Three-index conditions on a few orbitals: H₂AlCH₂ with Al–H at 2.7 Å, (7e, 8o)

The model geometry is C2v, with these bond lengths in Å: Al–C 1.94; C–H1, C–H2 1.09; Al–H3, Al–H4 1.59. Angles: H1–C–Al 124°, H3–Al–C 121°. Dihedral: H1–C–Al–H3 −90°. From there Al–H3 and Al–H4 are set to 2.7 Å, the pieces moving rigidly. H is the Coulomb Hamiltonian of 7 electrons in the 8 natural orbitals of a ²B₂ CASSCF/cc-pVDZ solution, with 8 inner orbitals (5 a₁, 2 b₁, 1 b₂) kept full. This finite model is defined by its integrals in double precision, and its lower bounds say nothing about the continuum.

Orbitals (C2v labels; main atomic weights):
1 (a₁): σ(Al–C); C 2p 44%, Al 3s 27%
2 (a₁): σ(Al–H); Al 3s 36%, H3/H4 1s 36%
3 (b₂): σ(Al–H); H3/H4 1s 67%, Al 3p 30%
4 (b₂): C 2p
5 (a₁): σ*(Al–H); H3/H4 1s 63%, Al 3s 25%
6 (b₂): σ*(Al–H); Al 3p 63%, H3/H4 1s 24%
7 (b₁): Al 3p
8 (a₁): σ*(Al–C); Al 3p 46%, C 2p 15%, non-valence 15%

The determinant Φ with occupations |22210000⟩ and unpaired spins up lies at −281.8231 hartree. E is H's lowest doublet eigenvalue, in millihartree (mEh) from there, and −E will be called the correlation energy. On which orbitals must T1 and T2′ be imposed to mend the DQG lower bound?

Energy bounds are rounded outwards (lower ones down, upper ones up). The gaps and percentages that follow come from the printed numbers.

⟨H⟩ is linear in the one- and two-electron density matrices (the moments), so its minimum under conditions that every state obeys is a lower bound, here certified in interval arithmetic. The minimizing moments are called the optimum. With annihilators a, occupations n = a†a and their total N, ⟨B†B⟩ ≥ 0 for any linear combination B of monomials aa (D), a†a† (Q) or a†a (G). For aaa (T1) or a†aa (T2), the three-electron terms cancel in ⟨B†B + BB†⟩ ≥ 0. T2′ is ⟨B†B + CC†⟩ ≥ 0, where C is of type a†aa and B adds single annihilators to it. With S_z = S = 1/2, the sum rules are ⟨X(N↑ − 4)⟩ = ⟨X(N↓ − 3)⟩ = ⟨XS₊⟩ = 0 for X = 1 or a†a.

Full CI (634 ²B₂ functions) gives a state Ψ with the leading weights |22210000⟩ 0.747, |22012000⟩ 0.107, |21111100⟩ 0.059, |22102000⟩ 0.012, |20212000⟩ 0.011, |21121000⟩ 0.010 and occupations 1.977, 1.857, 1.663, 1.000, 0.363, 0.099, 0.022, 0.019. Ψ proves E ≤ −124.204 and is numerically exact, so a lower bound's gap to that is its own slack. DQG gives E ≥ −136.87 in 1.2 s, a gap of 12.666 mEh, or 10% of the correlation energy.

Restricted to k orbitals, T1 and T2′ are matrices with one row for each operator, or C(2k,3) + 2k C(2k,2) + 2k rows. The DQG optimum, with (uncertified) occupations 1.965, 1.842, 1.640, 0.997, 0.385, 0.099, 0.045, 0.027, violates them by over 10⁻⁵ on 10 of the 28 pairs, 50 of the 56 triples and 70 of the 70 quadruples of orbitals. An eigenvalue is the least value of a condition's mean square over B with coefficients of norm 1. Each line below adds the conditions on one of the most violated sets to DQG, or on all sets of a size at once, as separate matrices.
orbitals | rows | lowest eigenvalue | E ≥ | DQG gap closed
{6,7} | 32 | −0.0044 | −136.81 | 0.5%
{4,7} | 32 | −0.0040 | −136.83 | 0.3%
{2,3,5} | 116 | −0.011 | −136.82 | 0.4%
{1,2,5} | 116 | −0.0055 | −136.76 | 0.9%
{3,4,7} | 116 | −0.0055 | −136.75 | 0.9%
{2,3,4,5} | 288 | −0.021 | −136.45 | 3.3%
{2,3,5,6} | 288 | −0.014 | −136.62 | 2.0%
{2,3,5,7} | 288 | −0.014 | −136.63 | 1.9%
{2,3,5,8} | 288 | −0.013 | −136.66 | 1.7%
all pairs | 896 | – | −136.75 | 0.9%
all triples | 6496 | – | −135.79 | 8.5%

Now grow the best of those quadruples, 2, 3 [σ(Al–H)], 4 [C 2p] and 5 [σ*(Al–H)], by adding each time the orbital that exposes the lowest eigenvalue. The DQG optimum violates T1 on the set. Take B₁ = a₃↓a₃↑a₂↓, B₂ = a₄↑a₃↓a₂↓ and B₃ = a₅↓a₅↑a₂↓ (braces are anticommutators).
rounded mean of | Ψ | DQG
{B₁†, B₁} = n₂↓n₃↑n₃↓ + (1−n₂↓)(1−n₃↑)(1−n₃↓) = 1 − n₂↓ − n₃↑ − n₃↓ + n₂↓n₃↑ + n₂↓n₃↓ + n₃↑n₃↓ | 0.765 | 0.758
{B₂†, B₂} = n₂↓n₃↓n₄↑ + (1−n₂↓)(1−n₃↓)(1−n₄↑) | 0.758 | 0.752
{B₃†, B₃} = n₂↓n₅↑n₅↓ + (1−n₂↓)(1−n₅↑)(1−n₅↓) | 0.134 | 0.113
{B₁†, B₂} = −[n₂↓n₃↓ − (1−n₂↓)(1−n₃↓)]a†₃↑a₄↑ = (1 − n₂↓ − n₃↓)a†₃↑a₄↑ | 0.003 | −0.004
{B₁†, B₃} = [n₂↓ + (1−n₂↓)]a†₃↑a†₃↓a₅↓a₅↑ = a†₃↑a†₃↓a₅↓a₅↑ | −0.293 | −0.282
{B₂†, B₃} = [n₂↓ + (1−n₂↓)]a†₃↓a†₄↑a₅↓a₅↑ = a†₃↓a†₄↑a₅↓a₅↑ | −0.100 | −0.126
For B = 2B₁ + B₂ + 5B₃, the last column gives ⟨B†B + BB†⟩ = 4×0.758 + 0.752 + 25×0.113 − 4×0.004 − 20×0.282 − 10×0.126 = −0.307, against 0.320 in Ψ.
The DQG optimum violates T2′ on the set. Take B₁ = a†₃↓a₄↑a₂↑ and B₂ = a†₂↓a₄↑a₃↑.
rounded mean of | Ψ | DQG
{B₁†, B₁} = n₂↑(1−n₃↓)n₄↑ + (1−n₂↑)n₃↓(1−n₄↑) = n₃↓ − n₂↑n₃↓ + n₂↑n₄↑ − n₃↓n₄↑ | 0.1215 | 0.1246
{B₂†, B₂} = (1−n₂↓)n₃↑n₄↑ + n₂↓(1−n₃↑)(1−n₄↑) | 0.0281 | 0.0135
{B₁†, B₂} = −[n₄↑ + (1−n₄↑)]a†₂↑a†₂↓a₃↓a₃↑ = −a†₂↑a†₂↓a₃↓a₃↑ | −0.0379 | −0.0438
In the last column the cross term's size exceeds the Cauchy–Schwarz limit √(0.1246×0.0135) = 0.0410. For B = B₁ + 3B₂, ⟨B†B + BB†⟩ = 0.1246 + 9×0.0135 − 6×0.0438 = −0.0167, against 0.1470 in Ψ. With 288 rows on {2,3,4,5} (1.5 s), E ≥ −136.45: 3.3% of the DQG gap is closed.

Adding orbital 1, 6, 7 or 8 would expose an eigenvalue of −0.010, −0.012, −0.0057 or −0.0051, so 6 [σ*(Al–H)] is next. The previous optimum violates T1 on the enlarged set. Take B₁ = a₅↑a₄↑a₂↑ and B₂ = a₆↑a₄↑a₃↑.
rounded mean of | Ψ | optimum
{B₁†, B₁} = n₂↑n₄↑n₅↑ + (1−n₂↑)(1−n₄↑)(1−n₅↑) = 1 − n₂↑ − n₄↑ − n₅↑ + n₂↑n₄↑ + n₂↑n₅↑ + n₄↑n₅↑ | 0.1245 | 0.1304
{B₂†, B₂} = n₃↑n₄↑n₆↑ + (1−n₃↑)(1−n₄↑)(1−n₆↑) | 0.0151 | 0.0056
{B₁†, B₂} = [n₄↑ + (1−n₄↑)]a†₂↑a†₅↑a₆↑a₃↑ = a†₂↑a†₅↑a₆↑a₃↑ | −0.0393 | −0.0339
In the last column the cross term's size exceeds the Cauchy–Schwarz limit √(0.1304×0.0056) = 0.0270. For B = B₁ + 3B₂, ⟨B†B + BB†⟩ = 0.1304 + 9×0.0056 − 6×0.0339 = −0.0226, against 0.0246 in Ψ.
The previous optimum violates T2′ on the enlarged set. Take B₁ = a†₆↑a₃↓a₂↓, B₂ = a†₆↑a₅↓a₄↓ and B₃ = a†₆↑a₆↓a₅↓.
rounded mean of | Ψ | optimum
{B₁†, B₁} = n₂↓n₃↓(1−n₆↑) + (1−n₂↓)(1−n₃↓)n₆↑ = n₆↑ + n₂↓n₃↓ − n₂↓n₆↑ − n₃↓n₆↑ | 0.7623 | 0.7525
{B₂†, B₂} = n₄↓n₅↓(1−n₆↑) + (1−n₄↓)(1−n₅↓)n₆↑ | 0.0135 | 0.0094
{B₃†, B₃} = n₅↓(1−n₆↑)n₆↓ + (1−n₅↓)n₆↑(1−n₆↓) | 0.0097 | 0.0041
{B₁†, B₂} = [(1−n₆↑) + n₆↑]a†₂↓a†₃↓a₅↓a₄↓ = a†₂↓a†₃↓a₅↓a₄↓ | −0.0157 | −0.0246
{B₁†, B₃} = [(1−n₆↑) + n₆↑]a†₂↓a†₃↓a₆↓a₅↓ = a†₂↓a†₃↓a₆↓a₅↓ | −0.0393 | −0.0495
{B₂†, B₃} = −[n₅↓(1−n₆↑) − (1−n₅↓)n₆↑]a†₄↓a₆↓ = −(n₅↓ − n₆↑)a†₄↓a₆↓ | −0.0024 | −0.0041
For B = B₁ + 5B₂ + 9B₃, the last column gives ⟨B†B + BB†⟩ = 0.7525 + 25×0.0094 + 81×0.0041 − 10×0.0246 − 18×0.0495 − 90×0.0041 = −0.1864, against 0.8051 in Ψ. With 580 rows on {2,3,4,5,6} (1.9 s), E ≥ −134.86: 16% of the DQG gap is closed.

Adding orbital 1, 7 or 8 would expose an eigenvalue of −0.017, −0.0057 or −0.013, so 1 [σ(Al–C)] is next. The previous optimum violates T1 on the enlarged set. Take B₁ = a₅↑a₄↑a₂↑, B₂ = a₅↑a₃↑a₁↑, B₃ = a₆↑a₂↑a₁↑ and B₄ = a₆↑a₄↑a₃↑.
rounded mean of | Ψ | optimum
{B₁†, B₁} = n₂↑n₄↑n₅↑ + (1−n₂↑)(1−n₄↑)(1−n₅↑) = 1 − n₂↑ − n₄↑ − n₅↑ + n₂↑n₄↑ + n₂↑n₅↑ + n₄↑n₅↑ | 0.12451 | 0.12670
{B₂†, B₂} = n₁↑n₃↑n₅↑ + (1−n₁↑)(1−n₃↑)(1−n₅↑) | 0.05528 | 0.07216
{B₃†, B₃} = n₁↑n₂↑n₆↑ + (1−n₁↑)(1−n₂↑)(1−n₆↑) | 0.02703 | 0.02578
{B₄†, B₄} = n₃↑n₄↑n₆↑ + (1−n₃↑)(1−n₄↑)(1−n₆↑) | 0.01509 | 0.01145
{B₁†, B₂} = [n₅↑ + (1−n₅↑)]a†₂↑a†₄↑a₃↑a₁↑ = a†₂↑a†₄↑a₃↑a₁↑ | 0.00022 | −0.00162
{B₁†, B₃} = −[n₂↑ + (1−n₂↑)]a†₄↑a†₅↑a₆↑a₁↑ = −a†₄↑a†₅↑a₆↑a₁↑ | −0.00195 | −0.00455
{B₁†, B₄} = [n₄↑ + (1−n₄↑)]a†₂↑a†₅↑a₆↑a₃↑ = a†₂↑a†₅↑a₆↑a₃↑ | −0.03931 | −0.03633
{B₂†, B₃} = [n₁↑ + (1−n₁↑)]a†₃↑a†₅↑a₆↑a₂↑ = a†₃↑a†₅↑a₆↑a₂↑ | −0.02318 | −0.02386
{B₂†, B₄} = −[n₃↑ + (1−n₃↑)]a†₁↑a†₅↑a₆↑a₄↑ = −a†₁↑a†₅↑a₆↑a₄↑ | 0.00052 | −0.00204
{B₃†, B₄} = [n₆↑ + (1−n₆↑)]a†₁↑a†₂↑a₄↑a₃↑ = a†₁↑a†₂↑a₄↑a₃↑ | −0.00010 | −0.00217
For B = 3B₁ + B₂ + 2B₃ + 10B₄, the last column gives ⟨B†B + BB†⟩ = 9×0.12670 + 0.07216 + 4×0.02578 + 100×0.01145 − 6×0.00162 − 12×0.00455 − 60×0.03633 − 4×0.02386 − 20×0.00204 − 40×0.00217 = −0.00658, against 0.32599 in Ψ.
The previous optimum violates T2′ on the enlarged set. Take B₁ = a†₅↓a₂↑a₁↑, B₂ = a†₁↓a₂↑a₁↑ and B₃ = a†₁↓a₅↑a₁↑.
rounded mean of | Ψ | optimum
{B₁†, B₁} = n₁↑n₂↑(1−n₅↓) + (1−n₁↑)(1−n₂↑)n₅↓ = n₅↓ + n₁↑n₂↑ − n₁↑n₅↓ − n₂↑n₅↓ | 0.7752 | 0.7770
{B₂†, B₂} = n₁↑(1−n₁↓)n₂↑ + (1−n₁↑)n₁↓(1−n₂↑) | 0.0033 | 0.0022
{B₃†, B₃} = n₁↑(1−n₁↓)n₅↑ + (1−n₁↑)n₁↓(1−n₅↑) | 0.0030 | 0.0019
{B₁†, B₂} = −[n₁↑n₂↑ − (1−n₁↑)(1−n₂↑)]a†₁↓a₅↓ = (1 − n₁↑ − n₂↑)a†₁↓a₅↓ | −0.0090 | −0.0335
{B₁†, B₃} = [n₁↑ + (1−n₁↑)]a†₁↓a†₂↑a₅↓a₅↑ = a†₁↓a†₂↑a₅↓a₅↑ | 0.0080 | 0.0267
{B₂†, B₃} = [n₁↑(1−n₁↓) − (1−n₁↑)n₁↓]a†₂↑a₅↑ = (n₁↑ − n₁↓)a†₂↑a₅↑ | 0.0001 | 0.0015
For B = B₁ + 9B₂ − 9B₃, the last column gives ⟨B†B + BB†⟩ = 0.7770 + 81×0.0022 + 81×0.0019 − 18×0.0335 − 18×0.0267 − 162×0.0015 = −0.2175, against 0.9633 in Ψ. With 1,024 rows on {1,2,3,4,5,6} (3.4 s), E ≥ −131.72: 41% of the DQG gap is closed.

Adding orbital 7 or 8 would expose an eigenvalue of −0.0070 or −0.017, so 8 [σ*(Al–C)] is next. With 1,652 rows on {1,2,3,4,5,6,8} (13 s), E ≥ −126.25: 84% of the DQG gap is closed.

Orbital 7 [Al 3p] comes last. With 2,496 rows on {1,2,3,4,5,6,7,8} (16 s), E ≥ −124.752: 96% of the DQG gap is closed, and 0.548 mEh (0.44% of the correlation energy) is left.

So 7 of the 8 orbitals, with 66% of the rows, bring 88% of what all 8 gain.